The curvature of the energy in N for atoms coupled to cavities on a trigonal bipyramid

The bonds ⟨ij⟩ are 1–2, 1–3, 1–4, 1–5, 2–3, 2–4, 2–5, 3–4, 3–5. N bosonic excitations hop by −Σ t(bᵢ†bⱼ + bⱼ†bᵢ). On sites 4 and 5 a two-level atom holds at most one, at energy δ, and elsewhere a cavity holds any number, at energy 0. With E(N) the lowest eigenvalue, is G = E(N + 1) + E(N − 1) − 2E(N) positive?
  (a) N = 3; t = 1; δ = −6
  (b) N = 3; t = 3; δ = 1

Bounds are rounded outwards (lower ones down, upper ones up). Percentages come from the rounded numbers as printed.

(a) Take N = 2. Use the symmetric wavefunction ψ of the N positions, labelled by the sites' occupations. A hop from a site with n bosons then carries a factor n. No off-diagonal element is positive, so by Perron–Frobenius some ground state is nonnegative and has every symmetry. Up to the site permutations (1 2 3), (1 2) and (4 5), the amplitudes (with their weights) are ψ₁ on 20000 (3), ψ₂ on 11000 (6), ψ₃ on 10010 (12), ψ₄ on 00011 (2). The weight w counts the configurations that share an amplitude, times N!/Π nᵢ!. H is symmetric for the squared norm Σ wψ², and ⟨H⟩ = Σ wψ(Hψ)/Σ wψ². On the amplitudes, H acts as
  (Hψ)₁ = −4ψ₂ − 4ψ₃
  (Hψ)₂ = −2ψ₁ − 2ψ₂ − 4ψ₃
  (Hψ)₃ = −ψ₁ − 2ψ₂ − 8ψ₃ − ψ₄
  (Hψ)₄ = −6ψ₃ − 12ψ₄
For any positive ψ, the lowest level is a weighted average of the entry-by-entry ratios Hψ/ψ, as the overlap of ψ with that nonnegative ground state shows. So the least ratio is a lower bound (Barta), while ⟨H⟩ is an upper bound. ψ = (3, 3, 7, 29) gives Hψ = (−40, −40, −94, −390), with ratios of about −13.33, −13.33, −13.43, −13.45. The least gives E(2) ≥ −390/29 ≥ −13.4483, and ⟨H⟩ = (−360 − 720 − 7896 − 22620)/(27 + 54 + 588 + 1682) ≤ −13.4393.

Take N = 3. The amplitudes (with their weights) are ψ₁ on 30000 (3), ψ₂ on 21000 (18), ψ₃ on 20010 (18), ψ₄ on 11100 (6), ψ₅ on 11010 (36), ψ₆ on 10011 (18). Now
  (Hψ)₁ = −6ψ₂ − 6ψ₃
  (Hψ)₂ = −ψ₁ − 3ψ₂ − 2ψ₃ − 2ψ₄ − 4ψ₅
  (Hψ)₃ = −ψ₁ − 2ψ₂ − 6ψ₃ − 4ψ₅ − 2ψ₆
  (Hψ)₄ = −6ψ₂ − 6ψ₅
  (Hψ)₅ = −2ψ₂ − 2ψ₃ − ψ₄ − 8ψ₅ − 2ψ₆
  (Hψ)₆ = −2ψ₃ − 4ψ₅ − 14ψ₆
ψ = (8, 8, 14, 8, 14, 33) gives Hψ = (−132, −132, −230, −132, −230, −546), with ratios of about −16.5, −16.5, −16.43, −16.5, −16.43, −16.55. The least gives E(3) ≥ −182/11 ≥ −16.5455, and ⟨H⟩ = (−3168 − 19008 − 57960 − 6336 − 115920 − 324324)/(192 + 1152 + 3528 + 384 + 7056 + 19602) = −9754/591 ≤ −16.5042.

Take N = 4. The amplitudes (with their weights) are ψ₁ on 40000 (3), ψ₂ on 31000 (24), ψ₃ on 30010 (24), ψ₄ on 22000 (18), ψ₅ on 21100 (36), ψ₆ on 21010 (144), ψ₇ on 20011 (36), ψ₈ on 11110 (48), ψ₉ on 11011 (72). Now
  (Hψ)₁ = −8ψ₂ − 8ψ₃
  (Hψ)₂ = −ψ₁ − ψ₂ − 2ψ₃ − 3ψ₄ − 3ψ₅ − 6ψ₆
  (Hψ)₃ = −ψ₁ − 2ψ₂ − 6ψ₃ − 6ψ₆ − 3ψ₇
  (Hψ)₄ = −4ψ₂ − 4ψ₅ − 8ψ₆
  (Hψ)₅ = −2ψ₂ − 2ψ₄ − 4ψ₅ − 4ψ₆ − 4ψ₈
  (Hψ)₆ = −ψ₂ − ψ₃ − ψ₄ − ψ₅ − 9ψ₆ − ψ₇ − 2ψ₈ − 2ψ₉
  (Hψ)₇ = −2ψ₃ − 4ψ₆ − 12ψ₇ − 4ψ₉
  (Hψ)₈ = −3ψ₅ − 6ψ₆ − 6ψ₈ − 3ψ₉
  (Hψ)₉ = −4ψ₆ − 2ψ₇ − 2ψ₈ − 14ψ₉
ψ = (12, 12, 17, 12, 12, 17, 30, 17, 30) gives Hψ = (−232, −232, −330, −232, −232, −330, −582, −330, −582), with ratios of about −19.33, −19.33, −19.41, −19.33, −19.33, −19.41, −19.4, −19.41, −19.4. The least gives E(4) ≥ −330/17 ≥ −19.4118, and ⟨H⟩ = (−8352 − 66816 − 134640 − 50112 − 100224 − 807840 − 628560 − 269280 − 1257120)/(432 + 3456 + 6936 + 2592 + 5184 + 41616 + 32400 + 13872 + 64800) ≤ −19.3997.

Hence G ≥ −19.4118 − 13.4483 − 2·(−16.5042) = 0.1483 and G ≤ −19.3997 − 13.4393 − 2·(−16.5455) = 0.252, a range of 61% of the uncertified numerical value 0.170. So G > 0, and at any chemical potential μ strictly between −3.0559 and −2.9076, E − μN is lower at N = 3 than at 2 or 4.

(b) Take N = 2. Up to the site permutations (1 2 3), (1 2) and (4 5), the amplitudes (with their weights) are ψ₁ on 20000 (3), ψ₂ on 11000 (6), ψ₃ on 10010 (12), ψ₄ on 00011 (2). Now
  (Hψ)₁ = −12ψ₂ − 12ψ₃
  (Hψ)₂ = −6ψ₁ − 6ψ₂ − 12ψ₃
  (Hψ)₃ = −3ψ₁ − 6ψ₂ − 5ψ₃ − 3ψ₄
  (Hψ)₄ = −18ψ₃ + 2ψ₄
ψ = (23, 23, 16, 13) gives Hψ = (−468, −468, −326, −262), with ratios of about −20.35, −20.35, −20.375, −20.15. The least gives E(2) ≥ −163/8 = −20.375, and ⟨H⟩ = (−32292 − 64584 − 62592 − 6812)/(1587 + 3174 + 3072 + 338) ≤ −20.3500.

Take N = 3. The amplitudes (with their weights) are ψ₁ on 30000 (3), ψ₂ on 21000 (18), ψ₃ on 20010 (18), ψ₄ on 11100 (6), ψ₅ on 11010 (36), ψ₆ on 10011 (18). Now
  (Hψ)₁ = −18ψ₂ − 18ψ₃
  (Hψ)₂ = −3ψ₁ − 9ψ₂ − 6ψ₃ − 6ψ₄ − 12ψ₅
  (Hψ)₃ = −3ψ₁ − 6ψ₂ + ψ₃ − 12ψ₅ − 6ψ₆
  (Hψ)₄ = −18ψ₂ − 18ψ₅
  (Hψ)₅ = −6ψ₂ − 6ψ₃ − 3ψ₄ − 5ψ₅ − 6ψ₆
  (Hψ)₆ = −6ψ₃ − 12ψ₅ − 4ψ₆
ψ = (11, 11, 7, 11, 7, 5) gives Hψ = (−324, −324, −206, −324, −206, −146), with ratios of about −29.45, −29.45, −29.43, −29.45, −29.43, −29.2. The least gives E(3) ≥ −324/11 ≥ −29.4546, and ⟨H⟩ = (−10692 − 64152 − 25956 − 21384 − 51912 − 13140)/(363 + 2178 + 882 + 726 + 1764 + 450) = −2972/101 ≤ −29.4257.

Take N = 4. The amplitudes (with their weights) are ψ₁ on 40000 (3), ψ₂ on 31000 (24), ψ₃ on 30010 (24), ψ₄ on 22000 (18), ψ₅ on 21100 (36), ψ₆ on 21010 (144), ψ₇ on 20011 (36), ψ₈ on 11110 (48), ψ₉ on 11011 (72). Now
  (Hψ)₁ = −24ψ₂ − 24ψ₃
  (Hψ)₂ = −3ψ₁ − 3ψ₂ − 6ψ₃ − 9ψ₄ − 9ψ₅ − 18ψ₆
  (Hψ)₃ = −3ψ₁ − 6ψ₂ + ψ₃ − 18ψ₆ − 9ψ₇
  (Hψ)₄ = −12ψ₂ − 12ψ₅ − 24ψ₆
  (Hψ)₅ = −6ψ₂ − 6ψ₄ − 12ψ₅ − 12ψ₆ − 12ψ₈
  (Hψ)₆ = −3ψ₂ − 3ψ₃ − 3ψ₄ − 3ψ₅ − 8ψ₆ − 3ψ₇ − 6ψ₈ − 6ψ₉
  (Hψ)₇ = −6ψ₃ − 12ψ₆ + 2ψ₇ − 12ψ₉
  (Hψ)₈ = −9ψ₅ − 18ψ₆ + ψ₈ − 9ψ₉
  (Hψ)₉ = −12ψ₆ − 6ψ₇ − 6ψ₈ − 4ψ₉
ψ = (34, 34, 20, 34, 34, 20, 13, 20, 13) gives Hψ = (−1296, −1296, −763, −1296, −1296, −763, −490, −763, −490), with ratios of about −38.12, −38.12, −38.15, −38.12, −38.12, −38.15, −37.69, −38.15, −37.69. The least gives E(4) ≥ −38.15, and ⟨H⟩ = (−132192 − 1057536 − 366240 − 793152 − 1586304 − 2197440 − 229320 − 732480 − 458640)/(3468 + 27744 + 9600 + 20808 + 41616 + 57600 + 6084 + 19200 + 12168) = −2057/54 ≤ −38.0925.

Hence G ≥ −38.15 − 20.375 − 2·(−29.4257) = 0.3264 and G ≤ −38.0925 − 20.35 − 2·(−29.4546) = 0.4667, a range of 34% of the numerical value 0.409. So G > 0, and at any chemical potential μ strictly between −9.0507 and −8.7243, E − μN is lower at N = 3 than at 2 or 4.